Bottom of the lowest band, from local energies, in a face-centred cubic lattice with space group Fm3̄c

A particle in the infinite continuum has H = −∇² + V, where

V = 30 C₁
C₁ = cos 5x cos 3y cos z − cos 5x cos y cos 3z + cyclic

Lengths are in units of a/2π and energies of (2πħ/a)²/2m, for a cube of side a. Reciprocal vectors G = (h, j, l) have integer entries that are all even or all odd, and |G|² = h² + j² + l². Bound the least energy E₀, which is measured from V's mean. “+ cyclic” adds the two images, under x → y → z → x, of all the terms before it in its sum.

Bounds are rounded outwards (lower ones down, upper ones up). Percentages come from the printed numbers.

Term by term V ≥ −(30×6) = −180, and subdividing the cell proves V ≥ v = −89.3. To improve on E₀ ≥ −89.3, write H = (∇ + ∇S)†·(∇ + ∇S) + ε, with S real and periodic. Here ε = V + ∇²S − |∇S|² is the local energy of exp(−S). The first term is nonnegative and annihilates exp(−S), so min ε ≤ E₀ ≤ max ε (Barta).

Build S from C₁. Each symmetrized wave C below has −∇²C = tC, so its coefficient in ∇Cᵢ·∇Cⱼ is that in CᵢCⱼ times (tᵢ + tⱼ − t)/2.

wave | t | size at most
C₁ | 35 | 6
C₂ = cos 2x + cos 2y + cos 2z | 4 | 3
C₃ = cos(2x + 2y) + cos(2x − 2y) + cyclic | 8 | 6
C₄ = cos 2x cos 2y cos 2z | 12 | 1
C₅ = cos 4x cos 2y + cos 4x cos 2z + cyclic | 20 | 6
C₆ = cos 4x cos 2y cos 2z + cyclic | 24 | 3
C₇ = cos(4x + 4y) + cos(4x − 4y) + cyclic | 32 | 6
C₈ = cos 6x + cos 6y + cos 6z | 36 | 3
C₉ = cos 4x cos 4y cos 2z + cyclic | 36 | 3
C₁₀ = cos 6x cos 2y + cos 6x cos 2z + cyclic | 40 | 6
C₁₁ = cos 6x cos 2y cos 2z + cyclic | 44 | 3
C₁₂ = cos 6x cos 4y + cos 6x cos 4z + cyclic | 52 | 6
C₁₃ = cos 6x cos 4y cos 2z + cos 6x cos 2y cos 4z + cyclic | 56 | 6
C₁₄ = cos 8x cos 2y + cos 8x cos 2z + cyclic | 68 | 6
C₁₅ = cos 6x cos 4y cos 4z + cyclic | 68 | 3
C₁₆ = cos 8x cos 2y cos 2z + cyclic | 72 | 3
C₁₇ = cos(6x + 6y) + cos(6x − 6y) + cyclic | 72 | 6
C₁₈ = cos 8x cos 4y cos 2z + cos 8x cos 2y cos 4z + cyclic | 84 | 6
C₁₉ = cos 6x cos 6y cos 4z + cyclic | 88 | 3
C₂₀ = cos 8x cos 4y cos 4z + cyclic | 96 | 3
C₂₁ = cos 10x + cos 10y + cos 10z | 100 | 3
C₂₂ = cos 10x cos 2y + cos 10x cos 2z + cyclic | 104 | 6
C₂₃ = cos 8x cos 6y cos 2z + cos 8x cos 2y cos 6z + cyclic | 104 | 6
C₂₄ = cos 10x cos 2y cos 2z + cyclic | 108 | 3
C₂₅ = cos 6x cos 6y cos 6z | 108 | 1
C₂₆ = cos 8x cos 6y cos 4z + cos 8x cos 4y cos 6z + cyclic | 116 | 6
C₂₇ = cos 10x cos 4y cos 2z + cos 10x cos 2y cos 4z + cyclic | 120 | 6
C₂₈ = cos(8x + 8y) + cos(8x − 8y) + cyclic | 128 | 6
C₂₉ = cos 10x cos 4y cos 4z + cyclic | 132 | 3
C₃₀ = cos 8x cos 8y cos 2z + cyclic | 132 | 3
C₃₁ = cos 10x cos 6y + cos 10x cos 6z + cyclic | 136 | 6
C₃₂ = cos 10x cos 6y cos 2z + cos 10x cos 2y cos 6z + cyclic | 140 | 6

C₁² = 3/4 + (1/4) C₂ − (1/4) C₃ − (3/4) C₄ − (1/4) C₅ + (1/2) C₆ − (1/4) C₇ + (1/4) C₈ + (1/2) C₉ + (1/8) C₁₀ + (1/2) C₁₁ − (1/4) C₁₂ + (1/4) C₁₃ − (1/4) C₁₄ − (1/4) C₁₅ − (1/2) C₁₆ − (1/8) C₁₇ + (1/4) C₁₈ − (1/2) C₁₉ + (1/2) C₂₀ + (1/4) C₂₁ + (1/8) C₂₂ + (1/4) C₂₃ − (1/4) C₂₄ − (3/4) C₂₅ + (1/4) C₂₆ − (1/4) C₂₇ − (1/8) C₂₈ − (1/4) C₂₉ − (1/4) C₃₀ + (1/8) C₃₁ + (1/8) C₃₂, so |∇C₁|² = 105/4 + (33/4) C₂ − (31/4) C₃ − (87/4) C₄ − (25/4) C₅ + (23/2) C₆ − (19/4) C₇ + (17/4) C₈ + (17/2) C₉ + (15/8) C₁₀ + (13/2) C₁₁ − (9/4) C₁₂ + (7/4) C₁₃ − (1/4) C₁₄ − (1/4) C₁₅ + (1/2) C₁₆ + (1/8) C₁₇ − (7/4) C₁₈ + (9/2) C₁₉ − (13/2) C₂₀ − (15/4) C₂₁ − (17/8) C₂₂ − (17/4) C₂₃ + (19/4) C₂₄ + (57/4) C₂₅ − (23/4) C₂₆ + (25/4) C₂₇ + (29/8) C₂₈ + (31/4) C₂₉ + (31/4) C₃₀ − (33/8) C₃₁ − (35/8) C₃₂

For S = s₁C₁, ε has mean −26.25 s₁², and its terms include C₁ times 30 − 35 s₁.

The coefficient 6/7 would make ∇²S cancel V. Tuned for a term-by-term estimate, S = 0.17 C₁ gives
ε = −0.758625 + 24.05 C₁ − 0.238425 C₂ + 0.223975 C₃ + 0.628575 C₄ + 0.180625 C₅ − 0.33235 C₆ + 0.137275 C₇ − 0.122825 C₈ − 0.24565 C₉ − 0.0541875 C₁₀ − 0.18785 C₁₁ + 0.065025 C₁₂ − 0.050575 C₁₃ + 0.007225 C₁₄ + 0.007225 C₁₅ − 0.01445 C₁₆ − 0.0036125 C₁₇ + 0.050575 C₁₈ − 0.13005 C₁₉ + 0.18785 C₂₀ + 0.108375 C₂₁ + 0.0614125 C₂₂ + 0.122825 C₂₃ − 0.137275 C₂₄ − 0.411825 C₂₅ + 0.166175 C₂₆ − 0.180625 C₂₇ − 0.1047625 C₂₈ − 0.223975 C₂₉ − 0.223975 C₃₀ + 0.1192125 C₃₁ + 0.1264375 C₃₂.
The waves add up to at most 161.75 in size, so E₀ ≥ −162.6, which is no better than v.

Tuned for the true minimum, S = 0.44 C₁ gives
ε = −5.082 + 14.6 C₁ − 1.5972 C₂ + 1.5004 C₃ + 4.2108 C₄ + 1.21 C₅ − 2.2264 C₆ + 0.9196 C₇ − 0.8228 C₈ − 1.6456 C₉ − 0.363 C₁₀ − 1.2584 C₁₁ + 0.4356 C₁₂ − 0.3388 C₁₃ + 0.0484 C₁₄ + 0.0484 C₁₅ − 0.0968 C₁₆ − 0.0242 C₁₇ + 0.3388 C₁₈ − 0.8712 C₁₉ + 1.2584 C₂₀ + 0.726 C₂₁ + 0.4114 C₂₂ + 0.8228 C₂₃ − 0.9196 C₂₄ − 2.7588 C₂₅ + 1.1132 C₂₆ − 1.21 C₂₇ − 0.7018 C₂₈ − 1.5004 C₂₉ − 1.5004 C₃₀ + 0.7986 C₃₁ + 0.847 C₃₂.
Subdivision proves −46.5 ≤ ε ≤ 44 everywhere.

Since min ε is concave in S, it can be maximized numerically, and then proved by subdivision. The listed waves join S in order of their terms' sizes in the last ε above. The shortfall is measured from the upper end of −29.3 ≤ E₀ ≤ −29.2, which Ritz's method and a Schur complement give in 570 fully symmetric functions (the ground state is positive, so it has that symmetry).

waves in S | rounded coefficient of C₁ | E₀ ≥ | relative shortfall | time
C₁ | 0.43 | −46.5 | 59% | 1.2 s
+ C₃, C₅ | 0.46 | −42.1 | 44% | 1.3 s
+ C₆, C₂₆, C₂₇ | 0.51 | −40.3 | 38% | 2.3 s

Add one wave to C₁ and optimize again, for six of the 31 others, leaving out five that converge poorly. C₃ removes little or none of the shortfall.

Second-order perturbation theory gives −30²×(3/4)/35 ≈ −19.29, which is provably too high, by about 34% of |E₀|.